Sharing out the kinetic energy in H₆⁵⁺ as a piece of the simple cubic lattice

Nuclei 1–6, each of charge 1, are fixed at (0,0,0), (0,0,1), (0,1,1), (1,0,1), (1,1,1) and (1,1,2). An electron in ℝ³, at distances r₁, …, r₆ from them, has H = −½Δ − 1/r₁ − … − 1/r₆ in atomic units. How well do fragments of fewer than 6 nuclei bound its ground energy E from below?

Bounds are rounded outwards (lower ones down, upper ones up). Gaps, and the percentages of them closed, come from the printed bounds.

The point group C₂h makes the sites within {1,6}, {2,5} and {3,4} equivalent. The distances are
site | to 1 | to 2 | to 3 | to 4 | to 5 | to 6
1 | 0 | 1 | 1.41 | 1.41 | 1.73 | 2.45
2 | 1 | 0 | 1 | 1 | 1.41 | 1.73
3 | 1.41 | 1 | 0 | 1.41 | 1 | 1.41

If H is an average of Hamiltonians with charges on fewer sites, E is at least the average of their ground energies, since H's ground state is a trial state for each of these fragments. If each fragment's weight is shared among its images under C₂h, it's enough to match the total charges 2 on {1,6}, 2 on {2,5} and 2 on {3,4}. Single atoms do best with charge 6 each and the weights 1/3, 1/3 and 1/3, which gives E ≥ −18. For more sites, a search with linear programs picks weights, and charges in steps of 0.5. Beyond pairs it skips some sets of sites, favouring the most spread out. Pairs are certified in spheroidal coordinates, larger fragments by Birman–Schwinger.

With nearest-neighbour pairs:
−½Δ − 4/r₁ − 2/r₂ (sites 1 apart) ≥ −10.049, weight 1/2
−½Δ − 2/r₂ − 4/r₃ (sites 1 apart) ≥ −10.049, weight 1/2
The charges add up: (1/2)(4) = 2 on {1,6}; (1/2)(2) + (1/2)(2) = 2 on {2,5}; (1/2)(4) = 2 on {3,4}. So E ≥ −(1/2)(10.049) − (1/2)(10.049) ≥ −10.049.

With all pairs:
−½Δ − 3/r₁ − 3/r₆ (sites 2.45 apart) ≥ −5.764, weight 1/3
−½Δ − 3/r₂ − 3/r₅ (sites 1.41 apart) ≥ −6.981, weight 1/3
−½Δ − 3/r₃ − 3/r₄ (sites 1.41 apart) ≥ −6.981, weight 1/3
The charges add up: (1/3)(6) = 2 on {1,6}; (1/3)(6) = 2 on {2,5}; (1/3)(6) = 2 on {3,4}. So E ≥ −(1/3)(5.764) − (1/3)(6.981) − (1/3)(6.981) ≥ −6.576.

With triples:
−½Δ − 1.5/r₁ − 1.5/r₂ − 2/r₅ (sites 1, 1.73, 1.41 apart) ≥ −4.391, weight 16/109
−½Δ − 2/r₁ − 2/r₂ − 2.5/r₅ ≥ −6.308, weight 36/109
−½Δ − 2/r₁ − 2/r₃ − 2/r₄ (sites 1.41, 1.41, 1.41 apart) ≥ −5.508, weight 53/109
−½Δ − 2/r₁ − 1.5/r₃ − 2/r₆ (sites 1.41, 2.45, 1.41 apart) ≥ −4.313, weight 4/109
The charges add up: (16/109)(1.5) + (36/109)(2) + (53/109)(2) + (4/109)(4) = 2 on {1,6}; (16/109)(3.5) + (36/109)(4.5) = 2 on {2,5}; (53/109)(4) + (4/109)(1.5) = 2 on {3,4}. So E ≥ −(16/109)(4.391) − (36/109)(6.308) − (53/109)(5.508) − (4/109)(4.313) ≥ −5.565.

With quadruples:
−½Δ − 1.5/r₁ − 1.5/r₂ − 1.5/r₅ − 1.5/r₆ (sites 1, 1.73, 2.45, 1.41, 1.73, 1 apart) ≥ −4.905, weight 4/15
−½Δ − 1.5/r₁ − 1.5/r₃ − 1.5/r₄ − 1.5/r₆ (sites 1.41, 1.41, 2.45, 1.41, 1.41, 1.41 apart) ≥ −4.775, weight 2/15
−½Δ − 2/r₁ − 2/r₃ − 2/r₄ − 2/r₆ ≥ −6.907, weight 1/5
−½Δ − 1.5/r₂ − 1/r₃ − 1/r₄ − 1.5/r₅ (sites 1, 1, 1.41, 1.41, 1, 1 apart) ≥ −4.648, weight 2/5
The charges add up: (4/15)(3) + (2/15)(3) + (1/5)(4) = 2 on {1,6}; (4/15)(3) + (2/5)(3) = 2 on {2,5}; (2/15)(3) + (1/5)(4) + (2/5)(2) = 2 on {3,4}. So E ≥ −(4/15)(4.905) − (2/15)(4.775) − (1/5)(6.907) − (2/5)(4.648) ≥ −5.186.

All 6 nuclei together, with 12 Sturmian shells each, give −4.9968 ≤ E ≤ −4.9937 in 1.2 s. Gaps are measured from −4.9937.
fragments | site sets tried | lower | gap/(−E) | previous gap closed | added time
atoms | 3 | −18 | 260% | – | –
nearest-neighbour pairs | 2 | −10.049 | 101% | 61% | 0.2 s
all pairs | 7 | −6.576 | 32% | 69% | 0.2 s
triples | 7 | −5.565 | 11% | 64% | 8.9 s
quadruples | 7 | −5.186 | 3.9% | 66% | 18 s

By weight, the chosen pairs are 1.76 apart, against 1.36 over all 15 pairs. Searching again without one pair and its equivalents takes −6.576 to −6.981 for {3,4}, −6.611 for {1,6} and −6.611 for {2,5}. The pair bound lets each fragment choose its own state, with these uncertified moments:
state | ⟨−½Δ⟩ | ⟨1/r⟩ at 1,6 | ⟨1/r⟩ at 2,5 | ⟨1/r⟩ at 3,4
{1,6}, charges 3, 3 | 4.32 | 1.68 | – | –
{2,5}, charges 3, 3 | 3.93 | – | 1.82 | –
{3,4}, charges 3, 3 | 3.93 | – | – | 1.82
all 6 | 1.4 | 0.825 | 1.20 | 1.18
On average they pay 4.06 of kinetic energy for 10.6 of attraction, where the real state pays 1.4 for 6.4.

The nuclei repel by at least 11.80, so the −10.049 from nearest-neighbour pairs, unlike the atoms' bound, puts this geometry above −0.5, the energy of hydrogen and 5 distant bare nuclei.